Slicing a valley into transverse oscillators

(a) A particle in two dimensions has H = −∇² + V with V = x⁴ + 4x⁴y² (ħ²/2m = 1). E₀ is its lowest energy. Bound E₀ from below by solving for y at fixed x, and from above by a trial state.
(b) As in (a), with V = 2x⁴ + 4x⁴y².

Bounds are rounded outwards (lower ones down, upper ones up). Gaps and percentages come from the rounded numbers as printed.

(a) At fixed x the y oscillator has energy at least 2x². So E₀ is at least the lowest level of a particle on the line, for which now V = x⁴ + 2x². Its ground state is even, so work on x > 0. For real W(x), integrating ‖ψ′ + Wψ‖² by parts gives H = A†A + U, with A = d/dx + W and U = V + W′ − W² (W(0) = 0 leaves no boundary term). As A†A ≥ 0, E₀ ≥ inf U, and a number lies under U if the difference can be written with no negative term.

With W = ax, U = x⁴ + (2 − a²)x² + a, and inf U is largest near a = 1.62. For W = 3x/2,
  W′ = 3/2 and W² = 9x²/4
  U = x⁴ − x²/4 + 3/2
  U − 95/64 = x⁴ − x²/4 + 1/64 = (x² − 1/8)² ≥ 0
so E₀ ≥ 95/64 > 1.48.

With W = bx² + ax, U = (1 − b²)x⁴ − 2abx³ + (2 − a²)x² + 2bx + a, and inf U is largest near a = 1.61 and b = 0.213. For W = x²/5 + 8x/5,
  W′ = 2x/5 + 8/5 and W² = x⁴/25 + 16x³/25 + 64x²/25
  U = 24x⁴/25 − 16x³/25 − 14x²/25 + 2x/5 + 8/5
  U − 8/5 = 24x⁴/25 − 16x³/25 − 14x²/25 + 2x/5 = x(x − 2/3)²(24x/25 + 71/150) + (1/6)x(x − 16/15)² ≥ 0
so E₀ ≥ 8/5 = 1.6.

Upper bound, in the plane. Under ψ², let x and y be independent Gaussians with variances α and β, and means 0. The Gaussian has ⟨H⟩ = 1/(4α) + 1/(4β) + 3α² + 12α²β, and α = 1/4 and β = 1/2 give E₀ ≤ 1 + 1/2 + 3/16 + 3/8 = 33/16 < 2.07.

So 1.60 ≤ E₀ ≤ 2.07, a gap of 25% of the zero-point energy. Numerically (uncertified) E₀ ≈ 1.898. On the same scale the lower bounds 1.48 and 1.60 miss it by 22% and 16%, and the upper by 9.1%. The problem on the line has its level near 1.678, so slicing causes 74% of the best lower bound's miss.

(b) At fixed x the y oscillator has energy at least 2x². So E₀ is at least the lowest level of a particle on the line, for which now V = 2x⁴ + 2x².

With W = ax, U = 2x⁴ + (2 − a²)x² + a, and inf U is largest near a = 1.77. For W = 5x/3,
  W′ = 5/3 and W² = 25x²/9
  U = 2x⁴ − 7x²/9 + 5/3
  U − 119/75 = 2x⁴ − 7x²/9 + 2/25 = 2(x² − 1/5)² + x²/45 ≥ 0
so E₀ ≥ 119/75 > 1.58.

With W = bx² + ax, U = (2 − b²)x⁴ − 2abx³ + (2 − a²)x² + 2bx + a, and inf U is largest near a = 1.75 and b = 0.353. For W = x²/4 + 7x/4,
  W′ = x/2 + 7/4 and W² = x⁴/16 + 7x³/8 + 49x²/16
  U = 31x⁴/16 − 7x³/8 − 17x²/16 + x/2 + 7/4
  U − 367/216 = 31x⁴/16 − 7x³/8 − 17x²/16 + x/2 + 11/216 = (x − 2/3)²(31x²/16 + 41x/24 + 5/144) + (23/72)(x − 1/3)² ≥ 0
so E₀ ≥ 367/216 > 1.69.

Upper bound, in the plane. The Gaussian has ⟨H⟩ = 1/(4α) + 1/(4β) + 6α² + 12α²β, and α = 1/5 and β = 4/5 give E₀ ≤ 5/4 + 5/16 + 6/25 + 48/125 = 4373/2000 < 2.19.

So 1.69 ≤ E₀ ≤ 2.19, a gap of 24% of the zero-point energy. Numerically (uncertified) E₀ ≈ 2.060. On the same scale the lower bounds 1.58 and 1.69 miss it by 23% and 18%, and the upper by 6.3%. The problem on the line has its level near 1.853, so slicing causes 56% of the best lower bound's miss.